The order of the levels of the Tietz potential

In the continuum in three dimensions, H = −½∇² + V(r) in atomic units, with V(r) = −60/(r(1 + 2r)²). A level's label starts with its number of radial nodes plus ℓ + 1. In what order do the lowest levels come, and how short a proof does each step have?

Bounds are rounded outwards (lower ones down, upper ones up), and each staircase's heights away from the curve that it bounds, sometimes with an extra margin. Gaps between levels come from the printed numbers.

At a fixed energy ε, w = √r times the radial function obeys w″ = Qw in the variable ln r, with Q = (ℓ + ½)² + 2r²(V − ε). By Sturm's theorem its zeros count the sector's levels below ε, and raising Q can only remove zeros. So a staircase above Q can prove that one level is below ε, and a staircase below Q that the next is above. The table lists consecutive levels from a validated integration, with the running number of states, not counting spin. It then gives the gap to the next level, between the middles of their intervals and relative to the lower one's binding energy, a separating ε, and the fewest steps found for the two staircases, with at most 60 each and round radii.

level | E between | states | gap | ε | steps
1s | −1577 and −1576 | 1 | 83% | −659 | 5 + 4
2s | −266.01 and −266.00 | 2 | 2.8% | – | none found
2p | −258.54 and −258.53 | 5 | 76% | −160 | 6 + 6
3s | −60.80 and −60.79 | 6 | 7.1% | – | none found
3p | −56.48 and −56.47 | 9 | 16% | −52 | 55 + 21
3d | −47.70 and −47.69 | 14 | 74% | −30 | 7 + 10
4s | −12.57 and −12.56 | 15 | 16% | – | none found
4p | −10.61 and −10.60 | 18 | 36% | −7.9 | 30 + 39
4d | −6.792 and −6.791 | 23 | – | – | –

Three of these pairs of staircases are written out below. On a step of height ±k², let a be k times its length in ln r. Then y = w′/w becomes k(y + k tanh a)/(k + y tanh a) for +k², and k(y − k tan a)/(k + y tan a) for −k². A finite first step starts w at y = k, and the last step adds a zero if it's entered with y < −k. A wall is an infinitely high step, which starts w at zero or ends the count. Each row gives the radius where a step ends, its height (proved in interval arithmetic), a, the new y and the zeros so far. The proof itself uses unrounded a and y.

For 1s < −659, Q = 0.25 + 1318r² − 120r/(1 + 2r)², and a staircase above Q must give at least one zero:
r | height | a | y | zeros
0.0067 | 0.26 | – | 0.5099 | 0
0.0155 | −0.47 | 0.5750 | 0.04428 | 0
0.054 | −1.18 | 1.356 | −4.155 | 0
0.11 | 7.33 | 1.926 | 3.313 | 1
∞ | wall | – | – | 1

For 2s > −659, Q = 0.25 + 1318r² − 120r/(1 + 2r)², and a staircase below Q must give at most one zero:
r | height | a | y | zeros
0.0017 | 0.05 | – | 0.2236 | 0
0.0068 | −0.49 | 0.9704 | −0.5446 | 0
0.085 | −1.81 | 3.398 | −1.004 | 1
∞ | 2.32 | – | k ≈ 1.523 | 1

For 2p < −160, Q = 2.25 + 320r² − 120r/(1 + 2r)², and a staircase above Q must give at least one zero:
r | height | a | y | zeros
0.0215 | 2.26 | – | 1.503 | 0
0.037 | 0.03 | 0.09403 | 0.8378 | 0
0.055 | −1.16 | 0.4270 | 0.2569 | 0
0.13 | −2.13 | 1.255 | −2.739 | 0
0.215 | 4.43 | 1.059 | 49.94 | 1
∞ | wall | – | – | 1

For 3s > −160, Q = 0.25 + 320r² − 120r/(1 + 2r)², and a staircase below Q must give at most two zeros:
r | height | a | y | zeros
0.0015 | 0.07 | – | 0.2646 | 0
0.004 | −0.22 | 0.4600 | 0.02513 | 0
0.0079 | −0.65 | 0.5487 | −0.4590 | 0
0.0155 | −1.43 | 0.8060 | −2.841 | 0
0.205 | −4.92 | 5.728 | −0.8155 | 2
∞ | 1.32 | – | k ≈ 1.149 | 2

For 3d < −30, Q = 6.25 + 60r² − 120r/(1 + 2r)², and a staircase above Q must give at least one zero:
r | height | a | y | zeros
0.061 | 6.26 | – | 2.502 | 0
0.1 | 0.66 | 0.4016 | 1.293 | 0
0.14 | −1.48 | 0.4093 | 0.5238 | 0
0.28 | −2.82 | 1.164 | −1.957 | 0
0.38 | 0.2 | 0.1366 | −4.670 | 0
0.64 | 16.06 | 2.089 | 6.020 | 1
∞ | wall | – | – | 1

For 4s > −30, Q = 0.25 + 60r² − 120r/(1 + 2r)², and a staircase below Q must give at most three zeros:
r | height | a | y | zeros
0.0015 | 0.07 | – | 0.2646 | 0
0.0043 | −0.26 | 0.5370 | −0.02980 | 0
0.0083 | −0.71 | 0.5541 | −0.5635 | 0
0.015 | −1.44 | 0.7102 | −2.676 | 0
0.045 | −4.18 | 2.246 | −0.04674 | 1
0.066 | −5.67 | 0.9120 | −3.204 | 1
0.36 | −9.61 | 5.259 | 0.7009 | 3
0.46 | −6.58 | 0.6288 | −0.9715 | 3
0.59 | −2.03 | 0.3546 | −2.005 | 3
∞ | 6.23 | – | k ≈ 2.496 | 3